The spinless Salpeter equation for a particle of mass 1 in the Deutsch potential

In the continuum in three dimensions (ħ = c = 1), H = √(p² + 1) + V(r), with V = −0.9(1 − e^(−r))/r. Bound the lowest level E for ℓ = 0, 1 and 2. Gaps are relative to the binding energy below 1.

Bounds are rounded outwards (lower ones down, upper ones up). Gaps and other percentages come from the printed numbers.

Two local substitutes for the root give lower bounds. One is Herbst's inequality, which in the sector ℓ is |p| ≥ C/r with C = 2Γ(ℓ/2 + 1)²/Γ(ℓ/2 + ½)². It's applied after √(p² + 1) ≥ s|p| + √(1 − s²) for any s in [0, 1]. The other uses that the square root is operator monotone: for any φ(r), 1 + p² ≥ M = 1 + φ′ + (2ℓ + 2)φ/r − φ², so H ≥ V + √M if M ≥ 0. From above, the root lies below each tangent (1 + p² + μ²)/(2μ), which gives a Schrödinger operator, and Ritz's method can take it exactly in momentum space. All bounds are proved in interval arithmetic. Brackets show the gap to the best bound on the other side.

For ℓ = 0, where the binding energy is about 0.232 (uncertified):
- With C = 2/π and s = 0.47, V + 0.47C/r ≥ −0.2748, with its minimum at r ≈ 1.2, and the mass adds about 0.8827, so E ≥ 0.607 (69%).
- φ = 0.58r/√(1 + r²) gives M = 1 + 1.74/√(1 + r²) − 0.3364r²/(1 + r²) − 0.58r²/(1 + r²)^(3/2) and E ≥ 0.750 (7.7%), tightest at r ≈ 2.3.
- φ = 0.26r/√(1 + r²) + 0.39r/(1 + r) gives M = 1 + 0.78/√(1 + r²) + 1.17/(1 + r) − 0.0676r²/(1 + r²) − 0.2028r²/((1 + r)√(1 + r²)) − 0.39r/(1 + r)² − 0.1521r²/(1 + r)² − 0.26r²/(1 + r²)^(3/2) and E ≥ 0.7581 (4.2%), tightest at r ≈ 1.9.
- The best φ solves a Klein–Gordon problem: a validated node count shows 1 + p² ≥ max(0.76696 − V, 0)², so E ≥ 0.76696 (0.41%).
- The nonrelativistic tangent μ = 1 adds 1 to the level of p²/2 + V, at most −0.218410, so E ≤ 0.78159 (6.3%).
- The tangent μ = 1.12 adds about 1.0064286 to the level of p²/2.24 + V, at most −0.2315386, so E ≤ 0.77489 (3.4%).
- The radial function e^(−0.55r) has ⟨V⟩ = −88/245 ≈ −0.359184 and ⟨p²⟩ = 0.3025, so Jensen's inequality would put its kinetic term below 1.141272. Its momentum density, ∝ p²/(p² + 0.3025)⁴, gives about 1.128969, so E ≤ 0.76979 (1.2%).
- Polynomials of 4, 6 and 8 terms times e^(−0.8r) give E ≤ 0.7679170, 0.7679132 and 0.7679131 (1.5 s).
So 0.76696 ≤ E ≤ 0.7679131, a gap of 0.41%. The last Ritz step gained under 0.1% of that.

For ℓ = 1, where the binding energy is about 0.0996 (uncertified):
- With C = π/2 and s = 0.46, V + 0.46C/r ≥ −0.04421, with its minimum at r ≈ 3.0, and the mass adds about 0.88792, so E ≥ 0.8437 (57%).
- φ = 0.444r/√(0.25 + r²) gives M = 1 + 2.22/√(0.25 + r²) − 0.197136r²/(0.25 + r²) − 0.444r²/(0.25 + r²)^(3/2) and E ≥ 0.8958 (4.7%), tightest at r ≈ 3.5 and ∞.
- φ = 0.3r/√(0.25 + r²) + 25r/(19(25 + r²)) gives M = 1 + 1.5/√(0.25 + r²) − 0.09r²/(0.25 + r²) + 125/(19(25 + r²)) − 0.3r²/(0.25 + r²)^(3/2) − 15r²/(19(25 + r²)√(0.25 + r²)) − 1575r²/(361(25 + r²)²) and E ≥ 0.8980 (2.5%), tightest at r ≈ 2.5 and 5.0.
- The best φ gives E ≥ 0.90025 (0.19%).
- The nonrelativistic tangent μ = 1 adds 1 to the level of p²/2 + V, at most −0.093419, so E ≤ 0.90659 (6.4%).
- The tangent μ = 1.086 adds about 1.003405 to the level of p²/2.172 + V, at most −0.100099, so E ≤ 0.90331 (3.1%).
- The radial function r e^(−0.45r) has ⟨V⟩ = −125307/651605 ≈ −0.192305 and ⟨p²⟩ = 0.2025, so Jensen's inequality would put its kinetic term below 1.096586. Its momentum density, ∝ p⁴/(p² + 0.2025)⁶, gives about 1.092819, so E ≤ 0.90052 (0.27%).
- Polynomials of 4, 6 and 8 terms times r e^(−0.6r) give E ≤ 0.9004465, 0.9004440 and 0.9004436 (1.6 s).
So 0.90025 ≤ E ≤ 0.9004436, a gap of 0.19%. The last Ritz step gained 0.21% of that.

For ℓ = 2, where the binding energy is about 0.0465 (uncertified):
- With C = 8/π and s = 0.36, V + 0.36C/r ≥ 0, with its minimum at r → ∞, and the mass adds about 0.93295, so E ≥ 0.9329 (44%).
- φ = 19/(50 + r) gives M = 1 + 114/(r(50 + r)) − 380/(50 + r)² and E ≥ 0.9513 (4.7%), tightest at r ≈ 9.8.
- φ = 16.78/(50 + r) + 0.186r/√(2500 + r²) gives M = 1 + 1.302/√(2500 + r²) + 100.68/(r(50 + r)) − 0.034596r²/(2500 + r²) − 6.24216r/((50 + r)√(2500 + r²)) − 298.3484/(50 + r)² − 0.186r²/(2500 + r²)^(3/2) and E ≥ 0.95331 (0.35%), tightest at r ≈ 5.4 and 13.
- The best φ gives E ≥ 0.953452 (0.048%).
- The nonrelativistic tangent μ = 1 adds 1 to the level of p²/2 + V, at most −0.0447655, so E ≤ 0.955235 (3.8%).
- The tangent μ = 1.047 adds about 1.0010549 to the level of p²/2.094 + V, at most −0.0468255, so E ≤ 0.954230 (1.7%).
- The radial function r² e^(−0.32r) has ⟨V⟩ ≈ −0.0956609 and ⟨p²⟩ = 0.1024, so Jensen's inequality would put its kinetic term below 1.0499524. Its momentum density, ∝ p⁶/(p² + 0.1024)⁸, gives about 1.0491538, so E ≤ 0.953493 (0.088%).
- Polynomials of 4, 6 and 8 terms times r² e^(−0.5r) give E ≤ 0.9535529, 0.9534756 and 0.9534743 (1.6 s).
So 0.953452 ≤ E ≤ 0.9534743, a gap of 0.048%. The last Ritz step gained 5.8% of that.

The step from ℓ = 0 to ℓ = 1 is therefore between 0.1323 and 0.1335.